Random pinning in a harmonic body-centred cubic lattice: the zero-point energy

Atoms of mass 1 on the infinite body-centred cubic lattice have one displacement x each. A site has 8 neighbours. A bond costs ½K(x_i − x_j)², with K = 1, and each site has a tether 2x². Independently, with probability 1/2, each tether has its stiffness multiplied by 16.
Bound the quantum ground-state energy per atom, e, with ħ = 1.

Bounds and ranges, including those in percent, are rounded outwards (lower ends down, upper ends up). Gaps and other percentages come from the printed bounds.

Let ξ = 1 or 16 be the factor on a tether's stiffness, so that ξ_k = ⟨ξᵏ⟩ = 17/2, 257/2, 4097/2, 65537/2. With D the force-constant matrix in mass-weighted coordinates, e = ½ tr √D per atom. This is 1.719198 to 1.719199 if every ξ = 1, and 4.241820 to 4.241821 if every ξ = 16. It is jointly concave in the ξ's and, as a trace norm, jointly convex in their square roots. By Jensen's inequality, the uniform crystal with ξ = 17/2 gives e ≤ 3.239, and that with ξ = 25/4 = ⟨√ξ⟩² gives e ≥ 2.869. Raising one ξ lowers D^(−1/2), and with it the slope of e in any other, so e is also concave in the probability. Two pure domains thus give e ≥ 1/2 × 1.719198 + 1/2 × 4.241820 ≥ 2.980.

At most μ₀ = 1 mode per atom can have ω > 0. The moments μ_k = tr Dᵏ per atom are sums over closed walks on the atoms. Staying has the weight (8 + 4ξ)/m, and stepping along a bond −K/m. Using one tether j times brings a factor ξ_j:
μ₁ = 8 + 4ξ₁ = 42
μ₂ = 72 + 64ξ₁ + 16ξ₂ = 2672
μ₃ = 704 + 864ξ₁ + 384ξ₂ + 64ξ₃ = 188496
μ₄ = 7384 + 11264ξ₁ + 6656ξ₂ + 256ξ₁² + 2048ξ₃ + 256ξ₄ = 13560984

Now 2e sums ω over the modes, and μ_k sums ω²ᵏ. By Hölder's inequality, e ≤ ½√(μ₀μ₁) ≤ 3.2404 and e ≥ ½√(μ₁³/μ₂) ≥ 2.6328. Polynomials that are nonnegative for ω ≥ 0 and have no odd power beyond ω, summed over the modes, do better:
(ω − 4)²(ω − 9)²(ω² + 26ω + 205) = ω⁶ − 230ω⁴ + 26365ω² − 158184ω + 265680 ≥ 0, so 316368e ≤ 265680μ₀ + 26365μ₁ − 230μ₂ + μ₃, or e ≤ 2.9932.
ω(ω − 4)²(ω − 9)²(205ω³ + 5330ω² + 48109ω + 158184) = 205ω⁸ − 41066ω⁶ + 2758285ω⁴ − 85710960ω² + 205006464ω ≥ 0, so 410012928e ≥ 85710960μ₁ − 2758285μ₂ + 41066μ₃ − 205μ₄, or e ≥ 2.9035.

Such polynomials with n double roots need the moments up to μ_2n, and the best roots are Gauss nodes. The moments are exact, from an expansion in the fluctuations of ξ with the listed number of terms.
n | μ_2n/μ_(2n−1) | terms | e ≥ | e ≤ | gap/upper bound | seconds from n − 1 to n
2 | 71.9 | 52 | 2.9704 | 2.9845 | 0.47% | 0.004
3 | 72.3 | 232 | 2.9788 | 2.9833 | 0.15% | 0.006
4 | 72.5 | 1004 | 2.98228 | 2.98262 | 0.011% | 0.01
5 | 72.6 | 4260 | 2.982481 | 2.982600 | 0.0040% | 0.04
6 | 72.7 | 17786 | 2.982579 | 2.982590 | 0.00037% | 0.2
In all, 2.982579 ≤ e ≤ 2.982590.

The random mixture lies 0.069% to 0.070% above two pure domains. At other probabilities, with n = 8:
probability | μ₁ | μ₂ | e ≥ | e ≤ | excess over domains
0.1 | 18 | 656 | 1.972243 | 1.972248 | 0.039% to 0.040%
0.25 | 27 | 1412 | 2.351457 | 2.351460 | 0.068% to 0.069%
0.75 | 57 | 3932 | 3.612686 | 3.612687 | 0.042% to 0.043%
0.9 | 66 | 4688 | 3.990279 | 3.990280 | 0.018% to 0.019%